Testing a 2-RDM bound against second-order perturbation theory: 8 electrons in 6 orbitals of the anion [O-]S

The anion HOS⁻ (SMILES [O-]S). It lies in the xy plane. Bond lengths in Å: O–S 1.56; S–H 1.39. We keep 8 electrons in 6 localized RHF/def2-SVP orbitals, and freeze the other 18. Filled in the mean field: 1 = σ(O–S), 2 = σ(S–H), 3 = p(O), 4 = pz(S). Empty: 5 = σ*(S–H), 6 = σ*(O–S).

H = Σ h_pq E_pq + ½ Σ (pq|rs)(E_pq E_rs − δ_qr E_ps), where E_pq = a_p†a_q + b_p†b_q, and a and b annihilate up and down electrons. Our bounds are for this finite model, defined by these rounded integrals, with h_pq = h_qp, (pq|rs) = (qp|rs) = (rs|pq) and all others zero. Repulsion integrals under 10 were replaced by their mean field. All energies are in millihartree.
h11 = −3940, h22 = −2978, h33 = −3086, h44 = −2671, h55 = −2351, h66 = −2794, h12 = −101, h13 = −41, h15 = −19, h16 = −202, h23 = −123, h25 = −284, h26 = 107, h35 = 68, h36 = 10, h56 = 96
(11|11) = 751, (11|22) = 336, (11|33) = 588, (11|44) = 388, (11|55) = 369, (11|66) = 608, (22|22) = 615, (22|33) = 264, (22|44) = 383, (22|55) = 518, (22|66) = 335, (33|33) = 699, (33|44) = 288, (33|55) = 302, (33|66) = 525, (44|44) = 474, (44|55) = 385, (44|66) = 381, (55|55) = 491, (55|66) = 363, (66|66) = 552
(13|13) = 52, (14|14) = 17, (15|15) = 13, (16|16) = 155, (24|24) = 24, (25|25) = 123, (26|26) = 15, (35|35) = 32, (36|36) = 26, (45|45) = 21, (46|46) = 21, (56|56) = 21
(11|12) = 13, (11|16) = 104, (11|23) = 24, (11|25) = 68, (11|26) = −30, (11|35) = −40, (11|56) = −27, (22|13) = 22, (22|15) = 27, (22|16) = −54, (22|23) = −15, (22|25) = −45, (22|35) = 43, (22|56) = −16, (33|15) = −17, (33|16) = 163, (33|23) = 14, (33|25) = 35, (33|26) = −24, (33|35) = −93, (33|36) = −10, (33|56) = −22, (44|16) = −62, (44|23) = 11, (44|25) = 71, (44|35) = 20, (55|13) = 10, (55|15) = 16, (55|16) = −42, (55|25) = −28, (55|35) = 32, (66|16) = 88, (66|23) = 16, (66|25) = 65, (66|26) = −17, (66|35) = −38, (66|56) = −14
(12|13) = 10, (12|26) = −10, (12|56) = −10, (13|36) = 23, (13|56) = −18, (14|46) = −18, (15|16) = −15, (15|56) = −10, (16|25) = −18, (16|35) = −51, (16|56) = −12, (23|25) = 21, (24|45) = 19, (25|35) = −11, (26|56) = 14

To see why a bound on the energy E of the lowest singlet is loose, we weaken the correlation. Let F = Σ ε_p n_p, where ε is the diagonal of the Fock matrix, and replace H by F + λ(H − F). Does the bound get the energy right to second order in λ, and which conditions make it do so? The variational 2-RDM (two-electron reduced density matrix) lower bound, or bootstrap, is a semidefinite program. Its unknowns are the one- and two-body moments (expectation values), and it minimizes ⟨H⟩ under conditions that the true state meets. The moments that it finds, the minimizer, need not be those of any state. They can be taken real, and averaged over spin rotations and the changes of orbitals' signs that leave H unchanged. We start with the sum rules ⟨N⟩ = 8, ⟨E_pq N⟩ = 8⟨E_pq⟩ and ⟨S²⟩ = 0, and with ⟨O†O⟩ ≥ 0 for every O that removes two electrons (the P condition), adds two (Q) or moves one (G). At each step we try further conditions, shortlist them by their results, and from that list keep the cheapest that gains at least two thirds as much as the best, as λ → 0 when we aim at weak coupling and otherwise at λ = 1.

For orbital 1, say, α1 = a1†a1, β1 = b1†b1, α1′ = 1 − α1, n1 = E11, m1 = 2 − n1, S1 is its spin, and z1 and s1 project on zero and single occupation. A configuration lists the number of electrons in each orbital. The upper bound comes from a trial state, here the lowest singlet eigenvector, at −14043.019. Its main configurations, with their weights rounded down, are 222200 97.6%, 202220 0.80%, 022202 0.63%, 121211 0.42%, 221210 0.12%, 211220 0.06%. Numbers are computed in floating point unless they are called proved. Proved bounds are rounded outwards. Unproved energies and gains can be off by 1 in their last digit, as we round them so that they add up. Working uses the printed numbers, an expectation value given without working uses the unrounded moments, and a 0 may be a small number rounded.

The ε_p = h_pp + Σ_i [2(pp|ii) − (pi|pi)], summed over filled i, are −634, −421, −159, −120, 608 and 687. The mean-field determinant has ⟨H⟩ = −14009.
Second-order perturbation theory lowers the energy by λ² times the sum over excitations of a squared matrix element divided by the rise in F. That is 155²/2642 ≈ 9.09 for 11→66, 123²/2058 ≈ 7.35 for 22→55, 4·51²/2088 ≈ 4.98 for 13→56, 32²/1534 ≈ 0.67 for 33→55, 4·18²/2350 ≈ 0.55 for 12→56, 26²/1692 ≈ 0.40 for 33→66, 21²/1456 ≈ 0.30 for 44→55, 21²/1614 ≈ 0.27 for 44→66 and 0.48 for the rest, which add up to 24.09.

At λ = 1, ½ and ¼, the lowest singlet's energy less the determinant's, divided by λ², is −34.019, −27.963 and −25.842. The gaps that P, Q and G leave, divided by λ², are 0.825, 0.394 and 0.329. Their limit as λ → 0 comes from another semidefinite program, for the first- and second-order changes in the moments, and is 0.322. It isn't zero, so P, Q and G get even the second-order energy wrong.

Step 1. We aim at weak coupling, and look at λ = ¼, with the lowest eigenvector there as the trial state. We show a few of the moments, rounded, in units of 10⁻⁶. We mostly pick ones that differ a lot from the trial state's, or that a test below depends on.
moment | meaning | trial state | minimizer
z4 | pz(S) empty | 27 | 28
m2n6 | holes in σ(S–H) times electrons in σ*(O–S) | 27 | 129
m3n5 | holes in p(O) times electrons in σ*(S–H) | 286 | 426
n5n6 | electrons in σ*(S–H) times electrons in σ*(O–S) | 186 | 332
S4·S5 | spin correlation of pz(S) and σ*(S–H) | 0 | 4
E31² | a pair from σ(O–S) to p(O) | 147 | 204
E53² | a pair from p(O) to σ*(S–H) | −10183 | −13056
Against the trial state, the minimizer changes the terms of H that move no electrons by +0.022. Among the others, it saves most on moving a pair from p(O) to σ*(S–H) (−0.023), then a pair from σ(O–S) to σ*(O–S) (−0.017), then a pair from p(O) to σ*(O–S) (−0.013).
With K = n5 + n6 electrons excited, ⟨K(K − 1)⟩/⟨K⟩ would be 1 for double excitations alone. It is 1.00 in the trial state and 1.22 in the minimizer, whose excitations come in larger bunches.

To leading order, a double excitation's probability is the square of its amplitude, the moment that moves two electrons from given filled to given empty spin orbitals. So the sum of those squares, divided by half the number of excited electrons, should be at most 1 to that order. It is 0.998 in the trial state and 1.019 in the minimizer, which gets more amplitude than it pays for in excited electrons.

To find the numbered tests, we scan thousands of simple inequalities at the minimizer, and pick a few that it breaks, favouring short ones with a large estimated gain.

Erdahl's T2 condition is ⟨O†O + OO†⟩ ≥ 0 for any sum O of products of a creator followed by two annihilators. The three-body terms cancel.
(1) This tests the amplitude for moving a pair from σ(O–S) to p(O) with the T2 operators u = a1†a3a5 and v = b3†b1a5, writing (u,v) for ⟨u†v + vu†⟩.
(u,u) = ⟨α1′α3α5 + α1α3′α5′⟩ = ⟨α3′ − α1′α3′ + α1′α5 − α3′α5⟩ = 140 − 38 + 55 − 138 = 19
(v,v) = ⟨β1β3′α5 + β1′β3α5′⟩ = ⟨β1′ − β1′β3′ − β1′α5 + β3′α5⟩ = 346 − 38 − 56 + 74 = 326
(u,v) = ⟨a3†b3†b1a1⟩ = 102
For O = 3u − v, (O,O) = 9(19) + 326 − 6(102) = −115, which is impossible. The trial state gives 78.

(2) The spin of σ*(S–H) can couple to pz(S) only while that holds one electron, and S4·S5 is −¾ in a singlet and ¼ in a triplet. So S4·S5 ≤ ¼ s4.
⟨¼ s4 − S4·S5⟩ = ¼(0) − 4 = −4, which is impossible. The trial state gives 0.

T1 is like T2, but for products of three annihilators. T2′ extends T2 by letting each of its two squares add its own single annihilators, on any of the same orbitals, to O. Braces limit O to some orbitals. Three sets in braces give the orbitals for each of O's three factors. Doublet or quartet limits O to that spin. We can ask that a few orbitals have a positive reduced density matrix, with only the electron numbers and spins that the other orbitals can complete. Its higher moments are new unknowns, shared with any other condition on those orbitals.
A condition's cost is its number of Lagrange multipliers: one for an equation or inequality, and r(r + 1)/2 for each spin block with r rows, which makes 2034 for P, Q and G.
Several candidates are chosen in advance, with each factor on all the filled or all the empty orbitals. They include two blocks of T2′ that we already expect, together, to get the second order right. To search for good orbitals for another condition, we estimate the gains of many choices at the λ that we look at, solve with up to three of the most promising, and list the best at that λ. Other candidates may just take the orbitals of a numbered test. In all we solve with 18 conditions, and list 12.
condition | cost | gap/λ² at 1 | at ½ | at ¼ | as λ → 0
(2) alone | 1 | 0.824 | 0.392 | 0.325 | 0.319
density matrix of {1,3,5} | 91 | 0.735 | 0.304 | 0.228 | 0.216
T1 on {1,2,3,4}{5,6}{5,6} | 146 | 0.825 | 0.391 | 0.327 | 0.322
quartet T1 | 210 | 0.825 | 0.394 | 0.329 | 0.322
quartet T2 on {1,3,5,6} | 300 | 0.666 | 0.257 | 0.182 | 0.157
T2′ on {1,2,3,4}†{5,6}{5,6} | 416 | 0.803 | 0.285 | 0.133 | 0.012
T1 on {1,2,3,4}{1,2,3,4}{5,6} | 606 | 0.811 | 0.388 | 0.328 | 0.322
T2 on {5,6}†{1,2,3,4}{1,2,3,4} | 606 | 0.825 | 0.394 | 0.329 | 0.322
T2′ on {1,5,6}†{1,6}{1,3,5} | 981 | 0.696 | 0.292 | 0.219 | 0.202
T2′ on {5,6}†{1,2,3,4}{1,2,3,4} | 1068 | 0.822 | 0.312 | 0.161 | 0.054
T2 on {1,5,6}†{1,3,6}{1,5,6} | 1074 | 0.683 | 0.279 | 0.207 | 0.189
T2′ on {1,2,3,4}†{5,6}{5,6} plus T2′ on {5,6}†{1,2,3,4}{1,2,3,4} | 1484 | 0.802 | 0.284 | 0.132 | 0.000
The cheapest that gets the second order right, to these digits, is T2′ on {1,2,3,4}†{5,6}{5,6} plus T2′ on {5,6}†{1,2,3,4}{1,2,3,4}. We keep T2′ on {1,2,3,4}†{5,6}{5,6}.

Step 2. We aim at full strength, and look at λ = 1. The unit is now 10⁻⁴.
moment | meaning | trial state | minimizer
m1n6 | holes in σ(O–S) times electrons in σ*(O–S) | 307 | 323
m3m4 | holes in p(O) times holes in pz(S) | 0 | 15
m3n5 | holes in p(O) times electrons in σ*(S–H) | 96 | 138
n5n6 | electrons in σ*(S–H) times electrons in σ*(O–S) | 53 | 103
E61² | a pair from σ(O–S) to σ*(O–S) | −1586 | −1607
Against the trial state, the minimizer changes the terms of H that move no electrons by +1.50. Among the others, it saves most on moving a pair from σ(O–S) to σ*(O–S) (−0.33), then two electrons from σ(O–S) and p(O) to σ*(S–H) and σ*(O–S) (−0.27), then a pair from p(O) to σ*(S–H) (−0.26).
⟨K(K − 1)⟩/⟨K⟩ is 1.20, against 1.00 in the trial state.

(3) This tests the amplitude for moving a pair from σ*(S–H) to σ*(O–S) with the T2 operators u = b5†a1a6, v = b6†a3a6 and w = b6†a1a5.
(u,u) = ⟨α1β5′α6 + α1′β5α6′⟩ = ⟨α6 + α1′β5 − α1′α6 − β5α6⟩ = 104 + 16 − 92 − 27 = 1
(v,v) = ⟨α3α6β6′ + α3′α6′β6⟩ = ⟨α6 − α3′α6 + α3′β6 − α6β6⟩ = 104 − 21 + 23 − 81 = 25
(w,w) = ⟨α1α5β6′ + α1′α5′β6⟩ = ⟨α5 − α1′α5 + α1′β6 − α5β6⟩ = 137 − 16 + 70 − 27 = 164
(u,v) = ⟨−a1†b6†b5a3⟩ = −14
(u,w) = ⟨−a6†b6†b5a5⟩ = −34
(v,w) = ⟨a3†a6†a5a1⟩ = 35
For O = 8u + 2v + w, (O,O) = 64(1) + 4(25) + 164 + 32(−14) + 16(−34) + 4(35) = −524, which is impossible. The trial state gives 421.

(4) An orbital that is empty or doubly occupied acts as a spin ½ (Anderson's pseudospin), which adding a pair flips. W = ¼[(n3 − 1)(n4 − 1) + (E34² + E43²)] is a product of the pseudospins of p(O) and pz(S). It is ¼ or −¾ if neither is singly occupied, and otherwise 0. So W ≤ ¼(1 − s3).
⟨¼(1 − s3) − W⟩ = ⟨¼ m4 + ½ z3 − ¼ m3m4 − ½ E43²⟩ = ¼(18) + ½(17) − ¼(15) − ½(23) = −2.25, which is impossible. The trial state gives 0.7.

We solve with 11 conditions, and list 8.
condition | cost | gap/λ² at 1 | at ½ | at ¼ | as λ → 0
(3) with any coefficients | 6 | 0.752 | 0.262 | 0.124 | 0.012
(4) for every choice of orbitals | 30 | 0.787 | 0.282 | 0.132 | 0.012
density matrix of {1,3,5,6} | 507 | 0.391 | 0.079 | 0.021 | 0.000
T1 on {1,2,3,4}{1,2,3,4}{5,6} | 606 | 0.789 | 0.282 | 0.132 | 0.010
T2 on {5,6}†{1,2,3,4}{5,6} | 664 | 0.747 | 0.258 | 0.121 | 0.008
T1 on {1,2,3,5,6} | 875 | 0.590 | 0.186 | 0.086 | 0.010
T2 on {1,2,5,6}†{1,6}{1,3,5} | 1200 | 0.613 | 0.209 | 0.098 | 0.005
T2 on {1,2,3,4}†{1,2,3,4}{5,6} | 2608 | 0.675 | 0.219 | 0.099 | 0.009
The cheapest that gets the second order right, to these digits, is the density matrix of {1,3,5,6}. We keep the density matrix of {1,3,5,6}.

Step 3. We aim at full strength, and look at λ = 1. The unit is now 10⁻⁵.
moment | meaning | trial state | minimizer
n6 | electrons in σ*(O–S) | 1973 | 2073
m2n5 | holes in σ(S–H) times electrons in σ*(S–H) | 3458 | 3525
n5n6 | electrons in σ*(S–H) times electrons in σ*(O–S) | 533 | 685
E32² | a pair from σ(S–H) to p(O) | 463 | 504
E61² | a pair from σ(O–S) to σ*(O–S) | −15861 | −16031
Against the trial state, the minimizer changes the terms of H that move no electrons by +0.92. Among the others, it saves most on moving a pair from σ(O–S) to σ*(O–S) (−0.26), then two electrons from σ(O–S) and p(O) to σ*(S–H) and σ*(O–S) (−0.19), then a pair from pz(S) to σ*(O–S) (−0.14).

(5) This tests the amplitude for moving a pair from σ(S–H) to p(O) with the T2 operators u = b3†a2a5, v = b5†a3a5 and w = b2†a3a5.
(u,u) = ⟨α2β3′α5 + α2′β3α5′⟩ = ⟨α2′ − α2′β3′ − α2′α5 + β3′α5⟩ = 893 − 49 − 887 + 114 = 71
(v,v) = ⟨α3α5β5′ + α3′α5′β5⟩ = ⟨α5 − α3′α5 + α3′β5 − α5β5⟩ = 1326 − 405 + 114 − 1014 = 21
(w,w) = ⟨β2′α3α5 + β2α3′α5′⟩ = ⟨α3′ − β2′α3′ + β2′α5 − α3′α5⟩ = 474 − 49 + 876 − 405 = 896
(u,v) = ⟨−a2†b5†b3a3⟩ = −14
(u,w) = ⟨−a3†b3†b2a2⟩ = −252
(v,w) = ⟨b5†b2α3′ − b5†b2α5⟩ = 71 − 79 = −8
For O = 7u + 4v + 2w, (O,O) = 49(71) + 16(21) + 4(896) + 56(−14) + 28(−252) + 16(−8) = −569, which is impossible. The trial state gives 304.

We solve with 7 conditions, and list 6.
condition | cost | gap/λ² at 1 | at ½ | at ¼ | as λ → 0
(5) for every choice of orbitals | 120 | 0.385 | 0.071 | 0.019 | 0.000
T2 on {5,6}†{1,2,3,4}{5,6} | 664 | 0.391 | 0.079 | 0.021 | 0.000
T2′ on {5,6}†{1,2,3,4}{1,2,3,4} | 1068 | 0.391 | 0.079 | 0.021 | 0.000
T2 on {1,2,3,4}†{1,2,3,4}{5,6} | 2608 | 0.379 | 0.066 | 0.014 | 0.000
all of T1 | 2695 | 0.262 | 0.040 | 0.009 | 0.000
T2 on {1,2,3,5,6}†{2,3,5}{2,5,6} | 2950 | 0.324 | 0.048 | 0.009 | 0.000
We keep all of T1.

Step 4. We aim at full strength, and look at λ = 1.
moment | meaning | trial state | minimizer
m3 | holes in p(O) | 881 | 938
z4 | pz(S) empty | 68 | 77
n5n6 | electrons in σ*(S–H) times electrons in σ*(O–S) | 533 | 632
S3·S4 | spin correlation of p(O) and pz(S) | 0 | −10
E61E53 | electrons from σ(O–S) to σ*(O–S) and from p(O) to σ*(S–H) | 12891 | 13137
Against the trial state, the minimizer changes the terms of H that move no electrons by +0.678. Among the others, it saves most on moving two electrons from σ(O–S) and p(O) to σ*(S–H) and σ*(O–S) (−0.251), then a pair from σ(O–S) to σ*(O–S) (−0.176), then two electrons from σ(O–S) and σ(S–H) to σ*(S–H) and σ*(O–S) (−0.091).

(6) The spin of pz(S) can't pair fully with σ(O–S) and p(O) at once. They have spin j ≤ 1, and its product with a spin ½ is at least −(j + 1)/2. So S4·(S1 + S3) ≥ −s4.
⟨s4 + S1·S4 + S3·S4⟩ = 1 + 0 + (−10) = −9, which is impossible. The trial state gives 0.

(7) X = β3′ + β4′ − α4′ takes integer values, so X(X − 1) ≥ 0.
⟨½X(X − 1)⟩ = ⟨α4′ − β3′α4′ + β3′β4′ − α4′β4′⟩ = −6, which is impossible. The trial state gives 0.

We solve with 10 conditions, and list 8.
condition | cost | gap/λ² at 1 | at ½ | at ¼ | as λ → 0
density matrix of {3,4} | 15 | 0.251 | 0.039 | 0.009 | 0.000
(6) for every choice of orbitals | 60 | 0.252 | 0.038 | 0.008 | 0.000
T1 on {1,2,3,4}{5,6}{5,6} | 146 | 0.262 | 0.040 | 0.009 | 0.000
T2 on {5,6}†{1,2,3,4}{5,6} | 664 | 0.261 | 0.039 | 0.009 | 0.000
density matrices of {1,2,3,5} and {2,3,5,6} | 1014 | 0.122 | 0.014 | 0.003 | 0.000
T2′ on {5,6}†{1,2,3,4}{1,2,3,4} | 1068 | 0.262 | 0.040 | 0.009 | 0.000
doublet T2 on {2,3,4,5}†{1,2,3,5}{2,3,4,5} | 4278 | 0.232 | 0.034 | 0.007 | 0.000
T2 on {1,2,3,5,6}†{2,5,6}{1,2,3,5} | 6085 | 0.175 | 0.028 | 0.006 | 0.000
We keep the density matrices of {1,2,3,5} and {2,3,5,6}.

At λ = 1 the gap is now 0.122, and the error in the second-order energy has gone from 0.322 to 0.000. Leaving out each addition in turn would lose 0.000, 0.166, 0.052 and 0.140 at λ = 1. For comparison, P, Q and G would leave 0.469 with all of T1 at a cost of 2695, or 0.018 with all of T2′ at a cost of 30201.

For the conditions that we kept, the Lagrange multipliers write H as a constant plus terms with nonnegative expectation values (a sum-of-squares certificate, too long to print). Rounding them and the trial state, checking in exact arithmetic and rounding the result outwards proves −14043.141 ≤ E ≤ −14043.018.
Evaluating the certificate in the trial state shows where the remaining gap is, rounded so as to add up: 0.015 in Q, 0.038 in G, 0.031 in the density matrix of {1,3,5,6}, 0.029 in all of T1 and 0.009 in the density matrices of {1,2,3,5} and {2,3,5,6}. The other conditions have under 0.001 each.